7 repelling beads joined by 10 springs

Classical beads a to g move in a plane. Each of the springs ab, af, bc, bd, be, bf, cd, ce, cg, ef has the energy r²/2, and each of the 21 pairs of beads adds 1/r, r being their distance. Springs can cross. Enclose the lowest energy E₀.

Bounds are rounded outwards (lower ones down, upper ones up), the best c down, and energies in other dimensions up. Gaps come from the printed bounds.

For any w > 0, 1/r ≥ m(w) − wr²/2 with m = (3/2)w^(1/3), and equality at w = 1/r³. Giving each pair a weight w leaves Σ m(w) plus a quadratic form in the positions, with the matrix Ω = L − L(w), where L is the springs' graph Laplacian and L(w) that of the weights. So Ω ⪰ 0 proves E₀ ≥ Σ m(w).

Equal weights. The degrees are 2, 5, 4, 2, 3, 3, 1, and det(λ − L) = λ(λ⁶ − 20λ⁵ + 156λ⁴ − 600λ³ + 1183λ² − 1116λ + 385). Its lowest nonzero root, 0.7971, must cover the eigenvalue 7w of L(w), so w = 0.1138 (rounded down) and E₀ ≥ 15.26.

Paths. There are 10, 9, 2 pairs at graph distances D = 1, 2, 3. Try w = c/D³. By Cauchy–Schwarz a pair's r² is at most D times the sum of r² along a shortest path, so it loads each spring there by c/D², shared equally among such paths. The eight heaviest loads, divided by c, are
cg: 1 + 3/4 + 2/9 = 1.9722
bc: 1 + (5/2)/4 + (3/2)/9 = 1.7917
ab: 1 + (5/2)/4 + 1/9 = 1.7361
bd: 1 + (5/2)/4 = 1.625
ce: 1 + 2/4 + (1/2)/9 = 1.5556
bf: 1 + (3/2)/4 + (1/2)/9 = 1.4306
cd: 1 + (3/2)/4 = 1.375
ef: 1 + 1/4 + (1/2)/9 = 1.3056
Loads up to 1 keep Ω ⪰ 0, so c ≈ 0.5070. The unrounded c gives m ≈ 1.1961, 0.5981, 0.3987 and E₀ ≥ 18.14. Testing Ω directly allows c = 0.5988, for 19.17.

Free weights. E is convex in the Gram matrix of the beads, so its minimum in 6 dimensions is easy to find, and its unrounded distances give the best w, here rounded down.
pairs | D | r | w | m
ab | 1 | 1.252 | 0.509 | 1.19765
af | 1 | 1.025 | 0.929 | 1.46363
bc | 1 | 1.246 | 0.516 | 1.20312
bd | 1 | 1.181 | 0.607 | 1.27005
be | 1 | 1.039 | 0.892 | 1.44393
bf | 1 | 1.102 | 0.747 | 1.36102
cd | 1 | 1.113 | 0.726 | 1.34815
ce | 1 | 1.191 | 0.591 | 1.25879
cg | 1 | 1.294 | 0.461 | 1.15875
ef | 1 | 1.108 | 0.734 | 1.35308
ac | 2 | 2.496 | 0.0642 | 0.60062
ad | 2 | 2.205 | 0.0932 | 0.68009
ae | 2 | 1.918 | 0.141 | 0.78072
bg | 2 | 2.540 | 0.0609 | 0.59015
cf | 2 | 2.078 | 0.111 | 0.72088
de | 2 | 1.889 | 0.148 | 0.79344
df | 2 | 2.282 | 0.0841 | 0.65719
dg | 2 | 2.086 | 0.11 | 0.71871
eg | 2 | 2.252 | 0.0875 | 0.66593
ag | 3 | 3.790 | 0.0183 | 0.39528
fg | 3 | 3.292 | 0.028 | 0.45549
Ω has the diagonal 0.245, 1.668, 1.531, 0.232, 0.407, 0.367, 0.234, and exact elimination finds only the positive pivots 0.245, 0.685, 1.33, 0.01, 0.04, 0.001. So E₀ ≥ 20.1166. Weights of 14 digits (<0.01 s) give 20.125213, and with the best of 150 descents in 2D,
20.125213 ≤ E₀ ≤ 20.125214.

Relative to the upper bound, the gap is 24% with equal weights, 9.9% with paths, 4.7% with the best c and under 0.0001% with free weights. The relaxed optimum spans 2 dimensions (numerically), with Σx² = 9.55, 2.22 along its principal axes. In 1D the best found is 22.613.